A one-dimensional cluster A₃B with contact forces

The real line holds three bosons A of mass 1 and one particle B of mass 9. H = Σpᵢ²/2mᵢ + Σgᵢⱼδ(xᵢ − xⱼ) over six pairs (ħ = 1), where g(AA) = −1 and g(AB) = −1. Is A₃B stable, and where is the bottom E of its spectrum?

Decimal bounds, including those on the margin of stability, are rounded outwards (lower ones down, upper ones up). Percentages come from the printed bounds.

A pair of reduced mass μ has the cusp exp(−κ|x|), with κ = −μg: κ(AA) = 1 × 1/2 = 1/2 and κ(AB) = 1 × 9/10 = 9/10. So A₂ is bound at −½ × 1/2 × 1 = −1/4 and AB is bound at −½ × 9/10 × 1 = −9/20.

Hall–Post: the internal kinetic energy is the sum of the pairs' relative ones with weights (mᵢ + mⱼ)/12, and each weight divides that pair's energy. That gives E ≥ −3 × (1/4)/(1/6) − 3 × (9/20)/(5/6) = −153/25 = −6.1200.

Barta: E is at least the least Hψ/ψ of any positive ψ. The product ψ of the six cusps cancels every δ, and decays in each gap at the rate a = Σκ of the pairs spanning it. With vᵢ = −∂ᵢ ln ψ/mᵢ, the two orderings up to reflection have
ordering | a | v | Hψ/ψ = −Σ½mv² | probability
AAAB | 19/10, 14/5, 27/10 | −19/10, −9/10, 1/10, 3/10 | −361/200 − 81/200 − 1/200 − 81/200 = −131/50 | 19/46
AABA | 19/10, 14/5, 19/10 | −19/10, −9/10, 1/10, 19/10 | −361/200 − 81/200 − 9/200 − 361/200 = −203/50 | 27/46
The least value, in AABA, proves E ≥ −203/50 = −4.0600. The probabilities go as 1/Πa, and averaging gives E ≤ −797/230 ≤ −3.4652.

The v need not be a gradient. Squaring ∂ᵢ + mᵢvᵢ proves E ≥ −max Σ½mv² whenever the separation speeds of two neighbours, before and after their exchange, add up to at least −2g: 2 for AA and 2 for AB. The optimum rounds to this, with v reversed and negated in mirror images.
ordering | v | Σ½mv²
AAAB | −2.12, −1.12, −0.12, 0.38 | 3.5314
AABA | −1.88, −0.88, 0.12, 1.62 | 3.5314
In AABA, for instance, AA has 2 × 1 = 2, AB has 1 + 1 = 2 with ABAA and BA has 1.5 + 0.5 = 2 with AAAB. Hence E ≥ −3.5314.

For an upper bound, let the rate in a gap depend freely on the two groups that it separates: a = 1.8 for A–A₂B, 3 for B–A₃ and 2.8 for A₂–AB.
ordering | probability | v | Σ½mv² | contacts Σga
AAAB | 0.3750 | −1.8, −1, −0.2, 1/3 | 2.640 | −1.8 − 2.8 − 3 = −7.6
AABA | 0.6250 | −1.8, −1, 1/9, 1.8 | 3.796 | −1.8 − 2.8 − 1.8 = −6.4
The unrounded entries give E ≤ −3.4877, and sums of 3, 8 and 24 such functions, with identical particles told apart and then symmetrized, give −3.5024, −3.5081 and −3.5096 (1.2 s).

Against E ≤ −3.5096, relative gaps are 74% for Hall–Post, 16% for Barta and 0.62% for the unrounded v, whose bound is −3.5313 (9 ms). Uncertified, the optimum's multipliers (and the trial state) give probability 0.675 (0.646) to AABA and 0.325 (0.354) to AAAB, while ⟨δ⟩ is 1.00 (0.99) for AA and 1.35 (1.35) for AB.

The same bound on the fragments gives thresholds of at least −1.5439 for A + A₂B, −1 for B + A₃ and −7/10 for A₂ + AB. So A₃B is stable, by at least 1.9657, or about 56% of |E|.